Weighted clusters for a Kitaev–Heisenberg–Γ-type model on the star lattice, K = (1, 1), J = −0.2, Γ = 0.2

Spins 1/2 with Pauli matrices σ = (X, Y, Z) sit on the infinite star lattice (3.12²). Its 2D cell has six sites (A1 to A6), and A6(1,0) is A6 shifted by (1,0) cells. Each cell's nine bonds form two symmetry classes:
class 1, K₁ = 1: x-bonds A1–A2, A3–A4; y-bonds A1–A6, A4–A5; z-bonds A2–A6, A3–A5 (making triangles)
class 2, K₂ = 1: x-bond A5–A6(1,0); y-bond A2–A3; z-bond A1–A4(0,−1) (making dimers)
H = Σ K σᵞᵢσᵞⱼ + J Σ σᵢ·σⱼ + Γ Σ (σᵅᵢσᵝⱼ + σᵝᵢσᵅⱼ) counts each bond once, with J = −0.2 and Γ = 0.2. Here γ is the bond's own axis, and α and β are the other two. Bound the ground-state energy per site, e.

Bounds are rounded outwards (lower ones down, upper ones up). Unless stated otherwise, gaps and percentages come from the printed numbers.

Let k₁, k₂ be the means of ⟨σᵞσᵞ⟩ over each class, c₁, c₂ those of ⟨σ·σ⟩ over each class and g₁, g₂ those of ⟨σᵅσᵝ + σᵝσᵅ⟩ over each class. Then e = k₁ + 0.5 k₂ − 0.2 c₁ − 0.1 c₂ + 0.2 g₁ + 0.1 g₂. A symmetry that permutes the bonds' axes permutes X, Y and Z with them, by a rotation that includes time reversal if the permutation is odd. One bond is diagonal in Bell states, with levels −0.4, −1.2, 0.4, 1.2. Term by term, e ≥ −(3/2) × 1.2 = −1.8000.

Any state bounds e from above. These repeat a unit along the given cell vectors, perhaps with commuting or disjoint gates on top, so that interval arithmetic can evaluate them on the infinite lattice.
optimized unit | repeated by | e ≤
six unentangled spins | (1,0) (0,1) | −0.7 + 10⁻⁶
six spins with 9 commuting gates exp(−iθSᶻSᶻ), one a bond, in local axes | (1,0) (0,1) | −0.8016
two 12-site clusters | (2,−2) (1,1) | −0.7805
one 12-site cluster joined by three 4-site gates | (1,0) (1,−2) | −0.8253

For Anderson's cluster bound, spread one cell's total couplings, 6 for k₁, 3 for k₂, −1.2 for c₁, −0.6 for c₂, 1.2 for g₁ and 0.6 for g₂, over the matching terms in a cluster, to make an operator W. Averaged over its symmetry copies, ⟨W⟩ = 6e in the ground state, so e ≥ λ/6 for its lowest eigenvalue λ. The weights can be tuned, and other terms added with weights that cancel over equivalent places, since neither changes that average. These are five of 24 clusters tried with tuned weights, each the best trade-off of bound and simplicity in its size range, except IV, picked as a weaker contrast:
I, A1 with two of its three neighbours and two further sites: A1, A2, A6, A3, A5(−1,0)
II, a class-2 bond with its four neighbours and one further site: A5, A6(1,0), A1(1,0), A2(1,0), A4, A3, A4(1,−1)
III, A1 with its three neighbours and four further sites: A1, A4(0,−1), A2, A6, A3(0,−1), A5(0,−1), A3, A5(−1,0)
IV, a class-1 bond with two of its three neighbours and four further sites: A1, A2, A3, A4(0,−1), A4, A3(0,−1), A1(0,1), A2(0,−1)
V, a class-2 bond with its four neighbours and four further sites: A5, A6(1,0), A3, A4, A1(1,0), A2(1,0), A2, A1(0,1), A3(1,0), A4(1,−1)

The table has certified lower bounds on e, with the number of free weights in brackets. The gap is from a row's best bound to the best trial state's energy, relative to that energy's magnitude, 0.8253.
cluster | sites | bonds by class | equal weights | tuned weights | added pair terms | added four-site terms | gap | seconds
I | 5 | 3+2 | −0.9130 | −0.9004 (3) | −0.8941 (25) | −0.8941 (64) | 8.3% | 0.5
II | 7 | 6+2 | −0.9415 | −0.8808 (18) | −0.8553 (146) | not run | 3.6% | 6
III | 8 | 6+3 | −0.9341 | −0.8671 (12) | −0.8520 (84) | not run | 3.2% | 6
IV | 8 | 3+4 | −1.2689 | −1.2602 (6) | −1.2569 (69) | not run | 52% | 12
V | 10 | 6+5 | −0.8780 | −0.8575 (6) | −0.8485 (49) | not run | 2.8% | 11
On V, tuned weights close 39% of the gap from −0.8780 and added pair terms 17%. The 7 sites of II beat the 8 of IV by 0.4016.

Number the sites of V from 1 to 10. Each row's terms share its weight evenly.
for | terms | equal weight | mean in a ground state of that W | tuned weight
k₁ | 1–3, 1–4, 2–5, 2–6 | 4 | −0.464 | 4.61
k₁ | 3–4, 5–6 | 2 | −0.389 | 1.39
k₂ | 1–2 | 0.6 | −0.462 | 1.74
k₂ | 3–7, 4–8, 5–10, 6–9 | 2.4 | −0.689 | 1.26
c₁ | 1–3, 1–4, 2–5, 2–6 | −0.8 | −0.139 | −0.86
c₁ | 3–4, 5–6 | −0.4 | −0.275 | −0.34
c₂ | 1–2 | −0.12 | 0.826 | −0.57
c₂ | 3–7, 4–8, 5–10, 6–9 | −0.48 | 0.930 | −0.03
g₁ | 1–3, 1–4, 2–5, 2–6 | 0.8 | −0.206 | 1.07
g₁ | 3–4, 5–6 | 0.4 | −0.225 | 0.13
g₂ | 1–2 | 0.12 | −0.293 | 0.43
g₂ | 3–7, 4–8, 5–10, 6–9 | 0.48 | −0.188 | 0.17
Equal weights let k₂ be −0.689 on 3–7 but −0.462 on the equivalent 1–2. Tuning gives these two terms the weights 0.32 and 1.7, and both means become −0.602 in a mixture of the tuned W's lowest states. With these rounded weights, interval Cholesky factorization proves W ≥ −5.1445, so e ≥ −0.8575.

That optimum still tells apart operators that the lattice makes equivalent. Added terms equalize the sets (a), (b) and (c) in turn, each the best of up to four tried, using five of the 43 further free weights.
set | added terms | mean just before its turn | weight
(a) | X₁Y₃, X₁Z₄, X₂Y₆, X₂Z₅ | −0.022 | −0.04
(a) | Y₃Z₄, Z₅Y₆ | 0.088 | 0.04
(b) | X₂X₇, X₂X₈, X₁X₉, X₁X₁₀ | −0.041 | 0.18
(b) | Y₂Y₇, Y₁Y₉, Z₂Z₈, Z₁Z₁₀ | −0.098 | −0.12
(b) | Y₇Y₈, Y₉Y₁₀, Z₇Z₈, Z₉Z₁₀ | −0.124 | −0.06
(c) | Z₂X₃, Y₂X₄, Y₁X₅, Z₁X₆ | 0.167 | −0.26
(c) | Y₁Z₇, Y₂Z₉, Z₁Y₈, Z₂Y₁₀ | 0.189 | 0.12
(c) | Y₄X₇, Z₃X₈, Y₅X₉, Z₆X₁₀ | 0.235 | 0.14
The twelve earlier weights are now 4.7, 1.3, 1.91, 1.09, −0.86, −0.34, −0.53, −0.07, 1.12, 0.08, 0.53, 0.07. With this rounding, W ≥ −5.1282, so e ≥ −0.8547, a gain of 0.0028. With unrounded weights, the three steps bring 22%, 41% and 37% of the gain. The table's −0.8485 comes from a separate certificate, with all 49 free weights tuned to seven decimals.

The best lower bound is the table's entry for V with added pair terms, whose certificate isn't printed. So −0.8485 ≤ e ≤ −0.8253, which is 0.1253 to 0.1485 below the unentangled state's −0.7. Diagonalizing 12 sites with periods (1,0) (1,−2) gives an uncertified −0.8429.
uncertified mean | optimum of cluster V | best trial state | difference × coefficient in e
k₁ | −0.4343 | −0.4529 | −0.0186
k₂ | −0.5797 | −0.4532 | 0.0633
c₁ | −0.2201 | −0.2840 | 0.0128
c₂ | 0.9042 | 0.9362 | −0.0032
g₁ | −0.2446 | −0.3110 | −0.0133
g₂ | −0.2893 | −0.4687 | −0.0179
The last column adds up to 0.0231, which differs from cluster V's gap of 0.0232 owing to rounding.

Retuning cluster III, without added terms, at other values of Γ gives these bounds, beside some of its uncertified means:
Γ | e ≥ | g₁ | g₂
−0.4 | −0.9308 | 0.48 | 0.12
−0.2 | −0.8593 | 0.18 | 0.13
0 | −0.8265 | 0.0001 | 0.0002
0.4 | −0.9747 | −0.40 | −0.58
0.6 | −1.1316 | −0.47 | −0.78
1 | −1.5082 | −0.51 | −0.99
Used as a trial state at another Γ, the original ground state has energy e + (g₁ + 0.5 g₂)(Γ − 0.2), which can't be below that row's bound. Since e ≤ −0.8253, Γ = 0.4 gives g₁ + 0.5 g₂ ≥ (−0.9747 + 0.8253)/0.2 ≥ −0.747 and Γ = 0 gives g₁ + 0.5 g₂ ≤ (−0.8265 + 0.8253)/(−0.2) ≤ 0.006.